Raising a lower bound a few operators at a time: one As–As σ and one π bond of As₂ at 2.90 Å

As₂, with its nuclei 2.90 Å apart along z. We keep 4 electrons in 4 localized RHF/def2-SVP orbitals, and freeze the other 62. Filled in the mean field: 1 = σ(As1–As2), 2 = π(As1–As2). Empty: 3 = π*(As1–As2), 4 = σ*(As1–As2).

Let a_p and b_p remove an up and a down electron from orbital p, and E_pq = a_p†a_q + b_p†b_q. Then H = Σ h_pq E_pq + ½ Σ (pq|rs) (E_pq E_rs − δ_qr E_ps) is defined by these rounded integrals, with h_pq = h_qp and (pq|rs) = (qp|rs) = (rs|pq). Any others are set to zero. That can drop small repulsion integrals, apart from their mean field, which we add to h. With that and the rounding, this H is only a model of the active space. Energies are in millihartree.
h11 = −1322, h22 = −1097, h33 = −1040, h44 = −1032
(11|11) = 371, (11|22) = 284, (11|33) = 276, (11|44) = 325, (22|22) = 276, (22|33) = 277, (22|44) = 269, (33|33) = 284, (33|44) = 271, (44|44) = 313
(12|12) = 21, (13|13) = 9, (14|14) = 92, (23|23) = 107, (24|24) = 12, (34|34) = 14
(12|34) = 15, (13|24) = 11, (14|23) = 79

E₀ is the lowest energy of this finite-basis H for 4 electrons with total spin 0. ⟨H⟩ is linear in the moments γ_pq = ⟨E_pq⟩ and Γ(pq|rs) = ⟨E_pq E_rs⟩ − δ_qr γ_ps, the spin-free one- and two-electron reduced density matrices (RDMs). As H is real, we can take the state to be real, with γ_pq = γ_qp and Γ(pq|rs) = Γ(rs|pq) = Γ(qp|sr). Minimizing ⟨H⟩ over all values of the moments that meet a chosen set of necessary conditions is a semidefinite program, and gives a lower bound (the variational 2-RDM method, or bootstrap).

Our operators are the excitations E_pq, the triplet excitations M_pq = √6 b_p†a_q, the singlet pairs S_pq = b_q a_p + b_p a_q, the triplet pairs T_pq = √6 a_q a_p, the hole pairs S† and T†, and c_p = √2 a_p and c†. The square roots only clear fractions. Averaging a state over all directions of its spin leaves γ and Γ unchanged, so we always do so, for trial states too. Then γ and Γ determine the averages of our operators' products. Normal ordering gives
⟨E_pq†E_rs⟩ = δ_pr γ_qs + Γ(qp|rs)
⟨M_pq†M_rs⟩ = 3δ_pr γ_qs − Γ(qp|rs) − 2Γ(qs|rp)
⟨S_pq†S_rs⟩ = Γ(pr|qs) + Γ(ps|qr)
⟨T_pq†T_rs⟩ = Γ(pr|qs) − Γ(ps|qr)
For holes, add 2δ_pq w_rs + 2δ_rs w_pq − δ_ps w_rq − δ_rq w_ps to each Γ(pq|rs), where w = δ − γ.

The N-representability conditions that we impose are:
- Sum rules, two for the number of electrons and one for the total spin: R = Σ γ_pp − 4, R_pq = Σ_r Γ(pq|rr) − 3γ_pq and V_pq = Σ_r Γ(pr|rq) are zero.
- Box bounds: 0 ≤ γ_pp ≤ 2, 0 ≤ Γ(pp|qq) ≤ 4, and any other γ is within ±1 and Γ within ±2.
- ⟨A†A⟩ ≥ 0 for each single operator A above.
- The square O†O has ⟨O†O⟩ ≥ 0 for every real combination O of the operators in a chosen basis, so that their moment matrix ⟨A†B⟩ is positive semidefinite. It has a block for each type of operator, and the constant 1 counts as type E. Complete blocks give the P (S, T), Q (S†, T†) and G (E, M) conditions.

This H is small enough to diagonalize, so we do that first. To make a trial state, we take the main kets of the exact lowest state, and optimize and round their amplitudes. This trial state, which we don't normalize, gives an upper bound. In its kets, pq creates the singlet pair a_p†b_q† + a_q†b_p†, and pp creates a_p†b_p†.
ψ = 50|11 22⟩ − 26|11 33⟩ − 8|22 44⟩ + 6|33 44⟩ + 5|12 34⟩
Its energy is U ≈ −3187.449, and its correlation energy, counted from its first ket, is 90. The orbitals hold 1.91, 1.55, 0.45 and 0.09 electrons. By the gap we mean U minus the lower bound, and by a gain or loss a rise or fall of the lower bound. We also solve with complete blocks beforehand, and use that bound and E₀ to judge our progress and decide when to stop.

We start with the operators that act only within orbitals {1, 4}:
Block E: 1, E11, E14, E41, E44
Block M: M11, M14, M41, M44
Block S: S11, S14, S44
Block S†: S11†, S14†, S44†
Block T: T14
Block T†: T14†
Block c: c1, c4
Block c†: c1†, c4†
The bound is then −4280.

At each step we look for single operators or small groups that would rule out the current minimizer, and shortlist them, mainly by cheap estimates that use ψ. We try each candidate by solving again, and keep the one that raises the bound most per operator. Those that we show or work through are picked afterwards: the winner, and a sample that favours large gains and violations. Choices are made before rounding, and ties or very near ties are broken arbitrarily. Gains, losses and computed bounds follow from the rounded gaps, so a very small gain or loss shows as zero. Moments, matrix entries, weights and other diagnostics are each rounded from unrounded values, so they can disagree in the last digits, or show as zero when small. Numbers are computed in floating point unless they are called proved. Proved bounds are rounded outwards, and the windows between them come from the printed numbers, as do percentages. By the minimizer we mean the optimal moments, taken near their analytic centre if they aren't unique.

The dual solution is a certificate: it writes ⟨H⟩ as the bound plus nonnegative terms, such as weighted squares. A term's slack is its value in ψ, so the slacks add up to the gap and show where the bound, or ψ, falls short. In a tight certificate, an operator's square can therefore have a large weight only if the operator nearly annihilates ψ. A certificate's split into squares isn't unique, so squares that we quote in different places can come from different splits.

Step 1. The gap is 1093. We try 18 candidates, and show 10.
(a) The minimizer has Γ(14|32) = −2 (0.10 in ψ; coefficient 158 in ⟨H⟩, counting every term with this moment), γ33 = 0, γ44 = 0.07, Γ(14|41) = 0 and Γ(23|32) = 0. For O = E14 + E23,
⟨O†O⟩ = [γ44 + Γ(14|41)] + [γ33 + Γ(23|32)] + 2Γ(14|32) = 0.07 + 0.00 − 4.00 = −3.93, against 0.71 in ψ.
Adding E23 would constrain Γ(14|32) and Γ(14|23), whose box-bound terms have slack 332 + 290 = 622. It gains 441.
(b) The minimizer has Γ(12|34) = −2 (−0.20 in ψ; coefficient 30 in ⟨H⟩), Γ(11|44) = 0 and Γ(22|33) = 0. For O = M14 − M23,
⟨O†O⟩ = [3γ44 − 2Γ(11|44) − Γ(14|41)] + [3γ33 − 2Γ(22|33) − Γ(23|32)] + 2[2Γ(12|34) + Γ(14|32)] = 0.21 + 0.00 − 12.00 = −11.79, against 0.9 in ψ.
Adding M23 would constrain Γ(14|32), Γ(14|23), Γ(12|34) and Γ(13|24), whose box-bound terms have slack 332 + 290 + 54 + 40 = 716. It gains 141.
Gains from other candidates: E12 and E21 → 42; E32 → 327; S22 → 29; S23 → 88; S33 → 46; S22† → 66; S22† and S33† → 249; S23† → 88.
We keep E23, which moves an electron from π*(As1–As2) to π(As1–As2).

Step 2. The gap is 652. We try 22 candidates.
Terms with most slack, taking at most one from each block: 107(2 + Γ(23|23)) has 129; the square of E23 + 0.91 E41 + 0.88 E14 with weight 86 has 123; 30(2 + Γ(12|43)) has 60.
The off-diagonal moments that lower the minimizer's energy most, relative to ψ, are Γ(14|23) = −1.99 (−0.17 in ψ; coefficient 158 in ⟨H⟩), Γ(23|23) = −2 (−0.80 in ψ; coefficient 107 in ⟨H⟩) and Γ(12|43) = −2 (0.00 in ψ; coefficient 30 in ⟨H⟩).
As a check, we then solve for each operator not yet in block E, with these gains: E12 → 0; E13 → 0; E21 → 0; E22 → 0; E24 → 0; E31 → 0; E32 → 327; E33 → 0; E34 → 0; E42 → 0; E43 → 0.
And for each not yet in block M: M12 → 0; M13 → 0; M21 → 0; M22 → 0; M23 → 66; M24 → 0; M31 → 0; M32 → 96; M33 → 0; M34 → 0; M42 → 0; M43 → 0.
And for each not yet in block S: S12 → 0; S13 → 0; S22 → 58; S23 → 88; S24 → 0; S33 → 25; S34 → 0.
And for each not yet in block S†: S12† → 0; S13† → 0; S22† → 37; S23† → 88; S24† → 0; S33† → 42; S34† → 0.
The best of these is also the best of our candidates. We keep E32, which moves an electron from π(As1–As2) to π*(As1–As2). To see why E23 and E32 go together, note that E23|11 33⟩ = E32|11 22⟩. These kets have amplitudes −26 and 50 in ψ, so they cancel in E23 + 0.52 E32. Its square averages to 0.021 in ψ, against 0.44 for E23 alone. The new certificate has E32 in the square of E14 + 0.89 E23 + 0.64 E32 + 0.26 E41, with weight 93, and its cross terms with E32 supply 120 of the coefficient 158 of Γ(14|23) in ⟨H⟩.

In tables, O combines the new operators, and perhaps some already in the basis, so that its square has a negative average at the minimizer.

Step 3. The gap is 325. We try 22 candidates, and show 7.
Terms with most slack: 30(2 + Γ(12|43)) has 60; 30(2 + Γ(12|34)) has 54; 22(2 + Γ(13|42)) has 44.
Off the diagonal, the energy is lowered most by Γ(12|43) = −2 (0.00 in ψ; coefficient 30 in ⟨H⟩), Γ(12|34) = −2 (−0.20 in ψ; coefficient 30 in ⟨H⟩), Γ(13|42) = −2 (0.00 in ψ; coefficient 22 in ⟨H⟩) and Γ(12|12) = −2 (0.00 in ψ; coefficient 21 in ⟨H⟩).
The minimizer has Γ(12|12) = −2 (0.00 in ψ; coefficient 21 in ⟨H⟩), Γ(12|43) = −2 (0.00 in ψ; coefficient 30 in ⟨H⟩), Γ(12|34) = −2 (−0.20 in ψ; coefficient 30 in ⟨H⟩), γ11 = 1.92, γ22 = 1.68, γ44 = 0.08, Γ(12|21) = −1.68 and Γ(34|43) = −0.08. For O = E12 + E21 + E34,
⟨O†O⟩ = [γ22 + Γ(12|21)] + [γ11 + Γ(12|21)] + [γ44 + Γ(34|43)] + 2Γ(12|12) + 2Γ(12|43) + 2Γ(12|34) = 0.00 + 0.24 + 0.00 − 4.00 − 4.00 − 4.00 = −11.76, against 0.3 in ψ.
Adding E12, E21 and E34 would constrain Γ(12|43), Γ(12|34) and Γ(12|12), whose box-bound terms have slack 60 + 54 + 42 = 156. They gain 156, though none of them helps alone.
Other candidates:
add | O | ⟨O†O⟩ | in ψ | gain
E12, E21 | E12 + 0.9 E21 | −3.4 | 0.47 | 38
M12, M34 | M12 − M34 | −12 | 0.2 | 63
M23 | M14 − M23 | −7.4 | 0.93 | 68
S23 | S14 + 0.9 S23 | −6.6 | 0.03 | 83
S33 | S33 + S44 | −7.9 | 1.0 | 44
S23† | S14† + 0.9 S23† | −6.6 | 0.03 | 83
We keep S23, which takes a singlet pair from π(As1–As2) and π*(As1–As2).

Step 4. The gap is 241.7. We try 22 candidates, and show 8.
Terms with most slack: 30(2 + Γ(12|34)) has 54; 21(2 + Γ(12|12)) has 42; 22(2 + Γ(13|24)) has 40.
(a) The minimizer has Γ(34|34) = −2 (0.00 in ψ; coefficient 14 in ⟨H⟩), Γ(24|24) = −2 (0.00 in ψ; coefficient 12 in ⟨H⟩), Γ(22|22) = 1.35, Γ(23|23) = −1.10, Γ(33|33) = 0 and Γ(44|44) = 0.05. For O = S44 + 0.9 S33 + 0.7 S22,
⟨O†O⟩ = 2Γ(44|44) + 1.62Γ(33|33) + 0.98Γ(22|22) + 3.6Γ(34|34) + 2.8Γ(24|24) + 2.52Γ(23|23) = 0.10 + 0.00 + 1.32 − 7.20 − 5.60 − 2.77 = −14.15, against 0.3 in ψ.
Adding S22 and S33 would constrain Γ(12|12), Γ(34|34), Γ(24|24) and Γ(13|13), whose box-bound terms have slack 42 + 28 + 24 + 18 = 112. They gain 92.6, and separately they gain 34.7 and 45.0.
(b) The minimizer has Γ(12|12) = −2 (0.00 in ψ; coefficient 21 in ⟨H⟩), γ11 = 1.91, γ22 = 1.67 and Γ(11|11) = 1.87. For O = S11† + S22†,
⟨O†O⟩ = [4 − 4γ11 + 2Γ(11|11)] + [4 − 4γ22 + 2Γ(22|22)] + 4Γ(12|12) = 0.10 + 0.02 − 8.00 = −7.88, against 1.0 in ψ.
Adding S22† would constrain Γ(12|12) and Γ(24|24), whose box-bound terms have slack 42 + 24 = 66. It gains 63.4.
(c) The minimizer has Γ(12|34) = −2 (−0.20 in ψ; coefficient 30 in ⟨H⟩), γ33 = 0.33, γ44 = 0.09, Γ(11|44) = 0.04, Γ(14|32) = 0.28, Γ(14|41) = 0.04, Γ(22|33) = 0.33 and Γ(23|32) = 0.33. For O = M14 − M23,
⟨O†O⟩ = [3γ44 − 2Γ(11|44) − Γ(14|41)] + [3γ33 − 2Γ(22|33) − Γ(23|32)] + 2[2Γ(12|34) + Γ(14|32)] = 0.15 + 0.00 − 7.44 = −7.29, against 0.93 in ψ.
Adding M23 would constrain Γ(12|34) and Γ(13|24), whose box-bound terms have slack 54 + 40 = 94. It gains 73.0.
Gains from other candidates: E12, E21 and E34 → 109.5; E12 and E43 → 54.9; M12, M21 and M34 → 60.6; M12, M34 and M43 → 47.8; S33 → 45.0.
We keep M23, which moves an electron from π*(As1–As2) to π(As1–As2) and flips its spin.

Step 5. The gap is 168.7. We try 22 candidates, and show 11.
Slack in each block or other part of the certificate, leaving out any that rounds to zero: box bounds 128, single operators 3, E 6, M 30, T 1, T† 1.
Terms with most slack: 21(2 + Γ(12|12)) has 42; the square of M23 − 0.53 M14 − 0.48 M41 with weight 12 has 28; 14(2 + Γ(34|34)) has 28.
(a) The minimizer has Γ(12|12) = −2 (0.00 in ψ; coefficient 21 in ⟨H⟩), γ11 = 1.89, γ22 = 1.32, Γ(11|11) = 1.88 and Γ(22|22) = 1.32. For O = S11† + 0.9 S22†,
⟨O†O⟩ = [4 − 4γ11 + 2Γ(11|11)] + 0.81[4 − 4γ22 + 2Γ(22|22)] + 3.6Γ(12|12) = 0.20 + 1.10 − 7.20 = −5.90, against 0.80 in ψ.
Adding S22† would constrain Γ(12|12) and Γ(24|24), whose box-bound terms have slack 42 + 24 = 66. It gains 57.4.
(b) The minimizer has Γ(12|43) = −2 (0.00 in ψ; coefficient 30 in ⟨H⟩), Γ(13|42) = 1.99 (0.00 in ψ; coefficient 22 in ⟨H⟩), Γ(11|44) = 0.01, Γ(14|41) = 0.01, Γ(22|33) = 0.00 and Γ(23|32) = 0.00. For O = T14 + T23,
⟨O†O⟩ = [Γ(11|44) − Γ(14|41)] + [Γ(22|33) − Γ(23|32)] + 2[Γ(12|43) − Γ(13|42)] = 0.00 + 0.00 − 7.98 = −7.98, against 0.09 in ψ.
Adding T23 would constrain Γ(12|43), whose box-bound term has slack 16. It gains 15.9.
(c) The minimizer has Γ(13|13) = −2 (0.00 in ψ; coefficient 9 in ⟨H⟩), γ33 = 0.68, Γ(23|23) = −0.95 and Γ(33|33) = 0.68. For O = S11† + 0.8 S22† + 0.7 S33†,
⟨O†O⟩ = [4 − 4γ11 + 2Γ(11|11)] + 0.64[4 − 4γ22 + 2Γ(22|22)] + 0.49[4 − 4γ33 + 2Γ(33|33)] + 3.2Γ(12|12) + 2.8Γ(13|13) + 2.24Γ(23|23) = 0.20 + 0.87 + 1.29 − 6.40 − 5.60 − 2.13 = −11.77, against 0.4 in ψ.
Adding S22† and S33† would constrain Γ(12|12), Γ(34|34), Γ(24|24) and Γ(13|13), whose box-bound terms have slack 42 + 28 + 24 + 18 = 112. They gain 100.7, and separately they gain 57.4 and 26.8.
Gains from other candidates: E12 and E21 → 36.5; M12, M21 and M34 → 51.9; M12, M34 and M43 → 39.7; M34 and M43 → 24.5; S22 → 36.4; S33 → 39.2; S33† → 26.8; T23† → 15.9.
We keep S22†, which puts a singlet pair into π(As1–As2).

Step 6. The gap is 111.3. We try 22 candidates, and show 10.
Terms with most slack: the square of M23 − 0.59 M14 − 0.5 M41 with weight 11 has 28; 14(2 + Γ(34|34)) has 28.
(a) The minimizer has Γ(34|34) = −2 (0.00 in ψ; coefficient 14 in ⟨H⟩), Γ(33|33) = 0.72 and Γ(44|44) = 0.08. For O = S44 + 0.9 S33,
⟨O†O⟩ = 2Γ(44|44) + 1.62Γ(33|33) + 3.6Γ(34|34) = 0.16 + 1.17 − 7.20 = −5.87, against 0.80 in ψ.
Adding S33 would constrain Γ(34|34) and Γ(13|13), whose box-bound terms have slack 28 + 18 = 46. It gains 38.5.
(b) The minimizer has Γ(12|43) = −2 (0.00 in ψ; coefficient 30 in ⟨H⟩), γ22 = 1.27, γ44 = 0.09, Γ(12|21) = −1.27 and Γ(34|43) = −0.08. For O = E12 + E34,
⟨O†O⟩ = [γ22 + Γ(12|21)] + [γ44 + Γ(34|43)] + 2Γ(12|43) = 0.00 + 0.01 − 4.00 = −3.99, against 0.19 in ψ.
Adding E12 and E34 would constrain Γ(12|43), whose box-bound term has slack 16. They gain 15.6, though neither helps alone.
(c) The minimizer has Γ(13|13) = −2 (0.00 in ψ; coefficient 9 in ⟨H⟩), γ11 = 1.91, γ33 = 0.73 and Γ(11|11) = 1.91. For O = S11† + 0.7 S33†,
⟨O†O⟩ = [4 − 4γ11 + 2Γ(11|11)] + 0.49[4 − 4γ33 + 2Γ(33|33)] + 2.8Γ(13|13) = 0.18 + 1.23 − 5.60 = −4.19, against 1.6 in ψ.
Adding S33† would constrain Γ(34|34) and Γ(13|13), whose box-bound terms have slack 28 + 18 = 46. It gains 43.3.
Gains from other candidates: E12, E34 and E43 → 48.4; E34 and E43 → 24.7; M32 → 26.9; M34 and M43 → 24.7; T12 and T34 → 2.5; T23 → 15.9; T23† → 15.9.
We keep S33†, which puts a singlet pair into π*(As1–As2). The new certificate has S33† in the square of S33† + 0.7 S22† + 0.57 S44† + 0.37 S11†, with weight 6.2, and its cross terms with S33† supply all of the coefficient 9 of Γ(13|13) in ⟨H⟩.

If a square averages to −v at the minimizer, forcing it up to zero should raise the bound by about kv²/2, where k is its stiffness. A new operator often gains more than that, since it allows other squares too. One extra solve gives the stiffness of every square: 1/k = gᵀ(∇²Φ)⁻¹g, where g is the gradient of that average with respect to the independent moments, and Φ = −μ Σ log det is the interior-point solver's barrier, summed over the blocks and scalar inequalities, at the central path's point with μ = gap/200. These estimates can be a poor guide, so we leave them out at steps where box bounds account for much of the gap, and out of a step's table, or its set of worked examples, if that has an estimate far above the gap.

Step 7. The gap is 68.0. We try 22 candidates, and show 9.
Terms with most slack: the square of M23 − 0.58 M14 − 0.42 M41 with weight 13 has 27; 8.0(2 + Γ(12|43)) has 16; the square of S33† + 0.65 S22† + 0.51 S44† + … with weight 6.0 has 14.
(a) The minimizer has Γ(12|43) = −2 (0.00 in ψ; coefficient 30 in ⟨H⟩), Γ(13|42) = 1.99 (0.00 in ψ; coefficient 22 in ⟨H⟩), Γ(11|44) = 0.01, Γ(14|41) = 0.01, Γ(22|33) = 0.00 and Γ(23|32) = 0.00. For O = T14 + T23,
⟨O†O⟩ = [Γ(11|44) − Γ(14|41)] + [Γ(22|33) − Γ(23|32)] + 2[Γ(12|43) − Γ(13|42)] = 0.00 + 0.00 − 7.98 = −7.98, against 0.09 in ψ.
Adding T23 would give the enlarged matrix the lowest eigenvalue −4.0, whose eigenvector's square has stiffness 25, which suggests a gain of 200, except that a gain can't exceed the gap. It gains 16.0.
(b) The minimizer has Γ(13|24) = −1.45 (−0.17 in ψ; coefficient 22 in ⟨H⟩), γ22 = 1.42, γ44 = 0.11 and Γ(14|23) = −0.23. For O = M14 − 0.6 M32,
⟨O†O⟩ = [3γ44 − 2Γ(11|44) − Γ(14|41)] + 0.36[3γ22 − 2Γ(22|33) − Γ(23|32)] + 1.2[2Γ(13|24) + Γ(14|23)] = 0.30 + 1.53 − 3.76 = −1.93, against 1.3 in ψ.
Adding M32 would give eigenvalue −2.0 and stiffness 19, so we expect 38. It gains 21.7.
Gains from other candidates: E13 and E24 → 15.0; E13, E24 and E31 → 34.0; M12 and M34 → 13.4; S22 → 7.1; S33 → 10.0; S12† and S34† → 29.2; T23† → 16.0.
We keep M32, which moves an electron from π(As1–As2) to π*(As1–As2) and flips its spin. Note that M23|11 33⟩ = −M32|11 22⟩. These kets have amplitudes −26 and 50 in ψ, so they cancel in M23 − 0.52 M32. Its square averages to 0.062 in ψ, against 1.3 for M23 alone. The new certificate has M32 in the square of M14 + 0.42 M23 − 0.41 M32 − 0.24 M41, with weight 12, and its cross terms with M32 supply 20 of the coefficient 22 of Γ(13|24) in ⟨H⟩.

Step 8. The gap is 46.3. We try 19 candidates, and show 9.
Slack by part: box bounds 16.3, single operators 3.5, E 4.2, M 7.2, S 0.4, S† 14.2, T 0.2, T† 0.3.
add | O | ⟨O†O⟩ | in ψ | gain
E12, E34 | E12 + E34 | −4.0 | 0.19 | 15.4
E12, E34, E43 | E34 + 0.8 E12 + 0.7 E43 | −6.0 | 0.16 | 39.1
M12, M34 | M12 + M34 | −3.4 | 0.23 | 12.7
M12, M34, M43 | M34 − 0.9 M43 + 0.4 M12 | −10 | 1.1 | 25.4
M22 | M11 − M22 | −0.31 | 0.36 | 0.6
M34, M43 | M34 − 0.9 M43 | −8.2 | 1.1 | 11.6
S33 | S44 + 0.9 S33 | −5.3 | 0.80 | 11.1
T23 | T14 + T23 | −8.0 | 0.09 | 16.0
T23† | T14† + T23† | −8.0 | 0.09 | 16.0
We keep T23, which takes a triplet pair from π(As1–As2) and π*(As1–As2).

Step 9. The gap is 30.3. We try 11 candidates, and show 7.
add | lowest eigenvector of the enlarged matrix | eigenvalue −v | eigenvector's square in ψ | k | kv²/2 | gain
E12, E43 | 0.8 E12 + 0.6 E43 | −0.38 | 0.042 | 89 | 6.4 | 10.5
E34, E43 | 0.7 E34 + 0.7 E43 | −1.6 | 0.27 | 46 | 59 | 11.7
M33 | 0.7 M33 + 0.5 M11 − 0.5 M44 | −0.22 | 0.15 | 32 | 0.8 | 0.6
M34, M43 | 0.7 M34 − 0.7 M43 | −4.5 | 0.62 | 7.0 | 71 | 11.6
S22 | 0.9 S44 − 0.3 S22 + 0.1 S11 | −0.30 | 0.38 | 21 | 0.9 | 1.3
S33 | 0.7 S44 + 0.7 S33 + … | −2.9 | 0.46 | 16 | 67 | 11.1
S12†, S34† | 0.9 S12† + 0.4 S34† | −0.39 | 0.081 | 100 | 7.6 | 7.4
We keep S33, which takes a singlet pair from π*(As1–As2). The new certificate has S33 in the square of S44 + 0.53 S33 + 0.07 S11, with weight 4.2, and its cross terms with S33 supply 8.9 of the coefficient 14 of Γ(34|34) in ⟨H⟩.

Steps 10 to 13, showing only what we keep:
step | gap | add | O | ⟨O†O⟩ | in ψ | gain
10 | 19.18 | E12, E43 | E12 + 0.8 E43 | −0.68 | 0.069 | 11.72
11 | 7.46 | S22 | S33 + S44 + 0.6 S22 | −0.74 | 0.14 | 1.68
12 | 5.78 | S12, S34 | S34 + 0.2 S12 | −0.077 | 0.0095 | 0.75
13 | 5.03 | M22 | M11 + M22 | −0.16 | 0 | 1.13

With 15 operators added, the bound is −3191.35 and the gap is 3.90. We stop here, because little is left to gain in this way.

To judge what completing one block would gain, we can add up kv²/2 over the negative eigenvectors that it would have at the last minimizer:
block | lowest eigenvalue | Σ kv²/2 | gain
E | −0.028 | 0.25 | 0.31
M | −0.054 | 0.12 | 0.16
S | 0 | 0 | 0.00
S† | −0.010 | 0.04 | 0.04
T | 0 | 0 | 0.00
T† | 0 | 0 | 0.00
Completing every block, which gives all of P, Q and G, would leave a gap of 3.59. Adding the T1 and T2 conditions as well, ⟨O†O + OO†⟩ ≥ 0 for every cubic O, would leave 0.535.

To see which of the first 12 choices still matter, we take each out of the final basis in turn:
operators | gain when added | loss if removed now
E23 | 441 | 183.4
E32 | 327 | 130.3
S23 | 83 | 103.2
M23 | 73.0 | 0.01
S22† | 57.4 | 20.06
S33† | 43.3 | 1.21
M32 | 21.7 | 0.42
T23 | 16.0 | 15.84
S33 | 11.1 | 9.00
E12, E43 | 11.72 | 4.46
S22 | 1.68 | 1.83
S12, S34 | 0.75 | 1.85

For a proof in whole numbers, we take the conditions that we chose, and leave out operators or split blocks wherever that loses little. We then search for whole numbers near their sum-of-squares certificate for 20⟨H⟩, by lattice reduction and simulated annealing, having found nothing good enough for 4⟨H⟩ or 10⟨H⟩. Each Gram matrix Z below is given by its lower triangle. It is positive semidefinite, since in Gaussian elimination no pivot is negative, and a zero pivot has only zeros beside it, and so Σ Z_AB ⟨A†B⟩ ≥ 0.

1: 1612
E11: −806 403
E44: −776 388 374
Pivots: 1612, 0, 0.44

E12: 596
E43: 308 160
Pivots: 596, 0.83

E14: 2334
E23: 1329 764
E32: 1065 610 488
E41: 558 319 255 134
Pivots: 2334, 7.3, 0.28, 0.16

M22: 450
M11: 336 255
Pivots: 450, 4.1

M14: 290
M41: −48 8
M32: −24 4 2
Pivots: 290, 0.06, 0

S44: 440
S33: 61 398
S22: 40 191 92
S11: 77 −2 1 14
Pivots: 440, 390, 0.07, 0.10

S34: 832
S12: 172 36
Pivots: 832, 0.44

S23: 335
S14: 260 207
Pivots: 335, 5.2

S11†: 176
S22†: 104 85
S33†: 47 39 18
S44†: 32 20 9 6
Pivots: 176, 24, 0.10, 0.09

T14: 243
T23: 40 159
Pivots: 243, 152

Sum rules: −15271 R + 3393 R11 + 2923 R22 + 2127 R33 + 2457 R44 + 299 V11 + 833 V22 − 119 V33 − 593 V44
Subtract the averages of all these from 20⟨H⟩. For example, these coefficients of 20⟨H⟩ split as follows:
Γ(12|21): 420 = 596 (E) − 1344 (M) + 36 (S) + 1132 (sum rules)
Γ(14|14): 1840 = 1116 (E) + 288 (M) + 308 (S) + 128 (S†)
Γ(14|23): 3160 = 2768 (E) + 48 (M) + 344 (S)
Γ(14|32): 3160 = 3168 (E) − 8 (M)
Γ(23|23): 2140 = 1220 (E) + 764 (S) + 156 (S†)
The remainder is −63836 + 20Γ(11|44) + 4Γ(33|44), which by the box bounds is at least −63836.
So E₀ ≥ −63836/20. The computed bound was −3191.35, so this shorter proof gives up 0.45.

With the trial state, we have proved −3191.80 ≤ E₀ ≤ −3187.44, a window of 4.36, or 4.8% of ψ's correlation energy. Our earlier diagonalization gave E₀ ≈ −3187.68, so the lower bound is off by 4.12 and the upper by 0.24.